A one-dimensional mixture of one Bose gas and two Fermi gases with contact repulsion

Spinless particles fill an infinite line, with ħ = 1, total density 1 and pair potentials λc δ(x − x′). We bound the ground-state energy per particle, E, at λ = 0.02, 0.2, 0.5 and 2.

Species | Density | Mass | c with A | c with B | c with C
A (boson) | 0.3 | 1 | 4 | 1 | 2
B (fermion) | 0.4 | 5 | 1 | – | 2
C (fermion) | 0.3 | 2 | 2 | 2 | –

Bounds on E and e(γ) are rounded outwards (lower ones down, upper ones up). Gaps come from the printed numbers.

A Lieb–Liniger gas of density n, inverse mass μ and coupling g has the energy density μn³e(γ)/2, with γ = g/(μn). Here e rises from γ at weak coupling to π²/3, and is enclosed from its integral equation, at the unrounded γ. The lowest state of any symmetry is bosonic, so this is a lower bound for any set of species that share μ and g. Split H into such pieces, where the μ's of those that hold a species add to at most its 1/mass, and the g's of those that hold a pair to at most its λc. The pieces' energies add to a lower bound. Like fermions never meet, so their coupling counts as ∞.

λ | Piece | n | μ | g | γ | e(γ) ≥ | Energy
0.02 | ABC | 1 | 0.011 | 0.02 | 1.82 | 0.9853 | 0.00542
0.02 | AC | 0.6 | 0.014 | 0.02 | 2.38 | 1.175 | 0.00178
0.02 | BC | 0.7 | 0.0062 | 0.02 | 4.61 | 1.701 | 0.00181
0.02 | A | 0.3 | 0.975 | 0.04 | 0.137 | 0.1164 | 0.00153
0.02 | B | 0.4 | 0.1828 | ∞ | ∞ | 3.289 | 0.01924
0.02 | C | 0.3 | 0.4688 | ∞ | ∞ | 3.289 | 0.02082
So E ≥ 0.0506.
0.2 | ABC | 1 | 0.11 | 0.2 | 1.82 | 0.9853 | 0.0542
0.2 | AC | 0.6 | 0.13 | 0.2 | 2.56 | 1.230 | 0.0173
0.2 | BC | 0.7 | 0.062 | 0.2 | 4.61 | 1.701 | 0.0181
0.2 | A | 0.3 | 0.76 | 0.4 | 1.75 | 0.9616 | 0.0099
0.2 | B | 0.4 | 0.028 | ∞ | ∞ | 3.289 | 0.0029
0.2 | C | 0.3 | 0.198 | ∞ | ∞ | 3.289 | 0.0088
So E ≥ 0.111.
0.5 | ABC | 1 | 0.14 | 0.5 | 3.57 | 1.491 | 0.1044
0.5 | AC | 0.6 | 0.29 | 0.5 | 2.87 | 1.318 | 0.0413
0.5 | BC | 0.7 | 0.0574 | 0.5 | 12.4 | 2.458 | 0.0242
0.5 | A | 0.3 | 0.57 | 1 | 5.85 | 1.897 | 0.0146
0.5 | B | 0.4 | 0.0026 | ∞ | ∞ | 3.289 | 0.0003
0.5 | C | 0.3 | 0.0126 | ∞ | ∞ | 3.289 | 0.0006
So E ≥ 0.185.
2 | ABC | 1 | 0.2 | 2 | 10.0 | 2.310 | 0.2310
2 | AC | 0.6 | 0.3 | 2 | 11.1 | 2.383 | 0.0772
2 | A | 0.3 | 0.5 | 4 | 26.7 | 2.849 | 0.0192
So E ≥ 0.327. Unused coupling: BC 2.

From above, a group of species shares one Lieb–Liniger wavefunction, with μ averaged over its particles and g over its pairs. Groups that overlap are independent, and add the mean field λc n n′ for each two of their species. Separate domains divide the line; n is then the density inside one, and its energy is weighted by its share.

λ | Group | Domain (share) | n | μ | g | γ | e(γ) ≤ | Energy
0.02 | A | 1 (1) | 0.3 | 1 | 0.08 | 0.267 | 0.2129 | 0.00287
0.02 | B | 1 (1) | 0.4 | 0.2 | ∞ | ∞ | 3.290 | 0.02106
0.02 | C | 1 (1) | 0.3 | 0.5 | ∞ | ∞ | 3.290 | 0.02221
Mean field adds 0.01080, so E ≤ 0.0570.
0.2 | A | 1 (1) | 0.3 | 1 | 0.8 | 2.67 | 1.261 | 0.0170
0.2 | B | 1 (1) | 0.4 | 0.2 | ∞ | ∞ | 3.290 | 0.0211
0.2 | C | 1 (1) | 0.3 | 0.5 | ∞ | ∞ | 3.290 | 0.0222
Mean field adds 0.1080, so E ≤ 0.169.
0.5 | A | 1 (1) | 0.3 | 1 | 2 | 6.67 | 2.004 | 0.0271
0.5 | B | 1 (1) | 0.4 | 0.2 | ∞ | ∞ | 3.290 | 0.0211
0.5 | C | 1 (1) | 0.3 | 0.5 | ∞ | ∞ | 3.290 | 0.0222
Mean field adds 0.2700, so E ≤ 0.341.
2 | A | 1 (0.35) | 6/7 | 1 | 8 | 9.33 | 2.262 | 0.2493
2 | B | 2 (0.32) | 1.25 | 0.2 | ∞ | ∞ | 3.290 | 0.2056
2 | C | 3 (0.33) | 10/11 | 0.5 | ∞ | ∞ | 3.290 | 0.2039
So E ≤ 0.659.

Method | λ = 0.02 | λ = 0.2 | λ = 0.5 | λ = 2
E ≥, pieces of one species (0.02 s per λ) | 0.0461 | 0.060 | 0.070 | 0.081
E ≥, pieces of up to two species (0.05 s) | 0.0493 | 0.101 | 0.158 | 0.234
E ≥, pieces of up to three species (0.07 s) | 0.0506 | 0.111 | 0.185 | 0.327
E ≤, all independent | 0.0570 | 0.169 | 0.341 | 1.162
E ≤, one group | 0.8719 | 0.872 | 0.872 | 0.872
E ≤, all apart | 0.2464 | 0.401 | 0.506 | 0.659
E ≤, best grouping | 0.0570 | 0.169 | 0.341 | 0.659
best gap/upper bound | 11% | 34% | 46% | 50%